Seven quantum particles joined as a chain of seven: bounds from springs

Seven distinguishable particles of mass 1 move in the one-dimensional continuum at zero total momentum. They are bonded along 12, 23, 34, 45, 56, 67, and H = Σpᵢ²/2mᵢ + Σ_bonds v(r), with ħ = 1. Bound the ground-state energy E for v = ln r and v = r.

Bounds are rounded outwards (lower ones down, upper ones up), and the constants in their formulas in the safe direction. Percentages come from the printed numbers.

If the kinetic energy is at least Σap², with each p conjugate to its bond, then E is at least the sum of the lowest levels e(a) of ap² + v. The naive split divides each particle's 1/2m equally among its bonds. Any springs kr²/2 on the bonds give a split that wastes nothing: if their ground state has ⟨r²⟩ = (1/2)D on a bond, then a = kD²/2 and p = Σₗ⟨rₗ·r⟩pₗ/⟨r²⟩ (optimized Hall–Post). In the tables D, a and e are rounded down in turn, and sums count each bond of a row. For k = 1 the normal modes' z = ω² solve (z³ − 5z² + 6z − 1)(z³ − 7z² + 14z − 7) = 0, and are 0.198, 0.753, 1.55, 2.45, 3.25, 3.80, so Σω = ΣD ≈ 7.875.
bonds | naive a | D | a
12, 67 | 1/2 + 1/4 = 3/4 | 1.35834 | 0.92254
23, 56 | 1/4 + 1/4 = 1/2 | 1.29443 | 0.83777
34, 45 | 1/4 + 1/4 = 1/2 | 1.28483 | 0.82539

For v = ln r, scaling gives e(a) ≥ −0.529838 + (ln a)/2. The best springs obey k ∝ 1/D, solved by iteration (0.05 s) and rounded.
bond | naive e | e at k = 1 | tuned k | D | a | e
12 (×2) | −0.6737 | −0.5702 | 0.9 | 1.42883 | 0.91869 | −0.5723
23 (×2) | −0.8765 | −0.6184 | 0.98 | 1.30928 | 0.83996 | −0.6171
34 (×2) | −0.8765 | −0.6258 | 1 | 1.28591 | 0.82678 | −0.6250
Summing over bonds gives E ≥ −4.8534 (naive), −3.6288 (k = 1) and −3.6288 (tuned k). Parabolas α + 2.42 kr²/2 that touch v lie above it, so envelope theory gives Σα + (1/2)Σω ≤ −5.5257 + 3.8550 × √2.42, and E ≤ 0.4713. A Gaussian with variances sD has ⟨H⟩ ≤ 0.96375/s + 3 ln s − 2.9332, so E ≤ −3.3398 at s = 0.321. Write it as exp(−ρ²/4s). Any function of this hyperradius ρ sees at most −0.64250∇² + 6 ln ρ − 7.7809 in 6 dimensions, the operator that reproduces those terms, so E ≤ −3.4171. On a tree, a product of two-body ground states has no cross terms, so E ≤ 6 e(1) ≤ −3.1790, as e(1) ≤ −0.529837.
Thus −3.6288 ≤ E ≤ −3.4171. Relative to ⟨T⟩ = 3, the three splits fall short by 48%, 7.1% and 7.1%, and the envelope misses by 130%. After rounding, tuning the springs gains nothing.

For v = r, scaling gives e(a) ≥ 1.01879 a^(1/3). The best springs obey k ∝ 1/√D, solved by iteration (0.05 s) and rounded.
bond | naive e | e at k = 1 | tuned k | D | a | e
12 (×2) | 0.9256 | 0.99177 | 0.96 | 1.38531 | 0.92116 | 0.99128
23 (×2) | 0.8086 | 0.96041 | 0.99 | 1.30147 | 0.83844 | 0.96067
34 (×2) | 0.8086 | 0.95566 | 1 | 1.28534 | 0.82604 | 0.95591
Summing over bonds gives E ≥ 5.0856 (naive), 5.81568 (k = 1) and 5.81572 (tuned k). Parabolas α + 1.35 kr²/2 that touch v lie above it, so envelope theory gives Σα + (1/2)Σω ≤ 2.2606 + 3.9037 × √1.35, and E ≤ 6.7963. A Gaussian with variances sD has ⟨H⟩ ≤ 0.97593/s + 5.5079 √s, so E ≤ 5.8466 at s = 0.501. Functions of its hyperradius see at most −0.65062∇² + 2.3439 ρ in 6 dimensions, so E ≤ 5.8369. On a tree, a product of two-body ground states has no cross terms, so E ≤ 6 e(1) ≤ 6.1128, as e(1) ≤ 1.0188.
Thus 5.81572 ≤ E ≤ 5.8369. Relative to the best upper bound, the three splits fall short by 13%, 0.36% and 0.36%, and the envelope misses by 16%. Tuning the springs closes under 1% of the gap left at k = 1.